Bounds on the magnetization of the infinite-U Hubbard model on the diamond chain with flux π at n = 2/3

Spin-½ electrons move on an infinite one-dimensional lattice with sites A, B and C in each cell, and the operators c are projected so that no site is doubly occupied. Each cell's bonds, with the far end's cell offset in brackets, are A–B, A–C, B–A(1), with t = 1; C–A(1), with t = −1. Coordination numbers are 4 for A, and 2 for B and C.

  H = −Σ_bonds t T_ij,

with T_ij = Σ_σ (c†_iσ c_jσ + h.c.) and n_i = n_i↑ + n_i↓. There are n = 2/3 electrons per site, or 2 per cell. Let m be twice the total Sᶻ per site, and e(m) the lowest energy per site at that m. How large can m be in a ground state, with and without a field term −b m?

Bounds are rounded outwards (lower ones down, upper ones up), the lines' intercepts down and trial values Φ up. Percentages come from the printed numbers, and the percentage of saturation is rounded up.

Lower bounds come from Anderson's argument. In a symmetry-averaged state equivalent terms have equal means, so one cell of H − μ Σ n_i − 2bSᶻ has the same mean as any cluster operator h with the same total coefficient for each type of term. That mean is at least the lowest level of h over all particle numbers. The equivalent sites are B ~ C. Symmetries may change signs of c, so within a type a hopping on a bond of opposite t counts with a minus sign. The coefficients are optimized on the sites A0 B0 C0 A1 B1, and then on A0 B0 C0 A1 B1 C1 A2 B2 C2, in 4 s a point. Sites are named by position, so B1 is site B of cell 1. Upper bounds are from matrix-product states of bond dimension up to 56. The gap between the two is given relative to the energy 0.6824 that the lowest trial state gains over uncorrelated sites, filled at random. These have energy 0.

At m = 1/6, with sites numbered from 1 as listed, the coefficients on five sites, at μ = 1.43 and b = 0, round to
  h = −0.77 T_12 − 0.77 T_13 − 1.01 T_24 + 1.01 T_34 − 0.44 T_45 − 0.6 n_1 − 0.83 n_4 − 1.28 n_2 − 1.28 n_3 − 0.3 n_5.
With 0, 1, 2, … electrons the lowest levels are about 0.00, −2.54, −4.62, −5.104, −5.101, −4.29. The proved minimum gives e ≥ [−5.1036 + 1.43 × 2]/3 ≥ −0.7479. A separate certificate, not shown, has less rounded coefficients, and its own minimum over all particle numbers gives −0.7477.

At m = 1/2, the coefficients on five sites, at μ = 1.51 and b = 0.23, round to
  h = −0.85 T_12 − 0.85 T_13 − 1.04 T_24 + 1.04 T_34 − 0.22 T_45 − 0.73 n_1 − 0.78 n_4 − 1.5 n_2 − 1.5 n_3 − 0.02 n_5 − 0.26 Sᶻ_1 − 0.2 Sᶻ_4 − 0.4 Sᶻ_2 − 0.4 Sᶻ_3 − 0.12 Sᶻ_5.
The levels are about 0.00, −2.82, −5.38, −5.529, −5.536, −5.22. The proved minimum gives e ≥ [−5.5356 + 1.51 × 2 + 0.23 × 1.5]/3 ≥ −0.7236. A separate certificate with less rounded coefficients gives −0.7211.

The table's other lower bounds, including all those on 9 sites, come from separate certificates that are not shown. Unless stated otherwise, what follows uses the better lower bound in each row. Full polarization is m = 2/3. Each certificate holds at every m, as a line of slope b below e(m).
m | lower bound, 5 sites | lower bound, 9 sites | upper bound | gap | the better bound's line
0 | −0.7477 | −0.6892 | −0.6824 | 1.0% | −0.6892
1/6 | −0.7477 | −0.6875 | −0.6803 | 1.1% | −0.6907 + 0.019m
2/9 | −0.7475 | −0.6863 | −0.6793 | 1.0% | −0.6921 + 0.026m
1/3 | −0.7424 | −0.6826 | −0.6768 | 0.85% | −0.695 + 0.037m
4/9 | −0.7317 | −0.6782 | −0.6738 | 0.64% | −0.6987 + 0.046m
1/2 | −0.7211 | −0.6756 | −0.6721 | 0.51% | −0.6996 + 0.048m
2/3 | −0.6667 | −0.6668 | −0.6666 | 0.015% | –
At full polarization any large enough b will do, so no line is listed.

Without a field, no line may lie above a trial energy at the ground state's m. Here the state with m = 0 reaches −0.6824, so m ≤ (−0.6824 + 0.6950)/0.037 ≤ 0.35. That is 53% of saturation at most. By convexity and spin reversal e(0) is the minimum, so full polarization costs at least −0.6667 + 0.6824 = 0.0157 and at most −0.6666 + 0.6892 = 0.0226 per site. To beat the state with m = 1/2, saturation needs b ≥ (−0.6667 + 0.6721)/(1/6) ≥ 0.032.

In a field, m minimizes e − bm. A line a + sm and a trial value Φ of e − bm then require a + (s − b)m ≤ Φ.
  At b = 0.02 the state with m = 2/9 reaches −0.6837, so m ≤ (−0.6837 + 0.6996)/(0.048 − 0.02) ≤ 0.57.
  At b = 0.04 the state with m = 2/3 reaches −0.6932, so m ≥ (−0.6932 + 0.6907)/(0.019 − 0.04) ≥ 0.11.

Convexity also brackets the field that holds a given m between chords (lower limits under 0.01 are left out):
  m = 1/6: b ≤ (−0.6666 + 0.6875)/0.5 ≤ 0.05
  m = 2/9: b ≤ (−0.6666 + 0.6863)/(4/9) ≤ 0.05
  m = 1/3: b ≤ (−0.6666 + 0.6826)/(1/3) ≤ 0.05
  m = 4/9: b ≤ (−0.6666 + 0.6782)/(2/9) ≤ 0.06
  m = 1/2: b ≥ (−0.6756 + 0.6803)/(1/3) ≥ 0.01 and b ≤ (−0.6666 + 0.6756)/(1/6) ≤ 0.06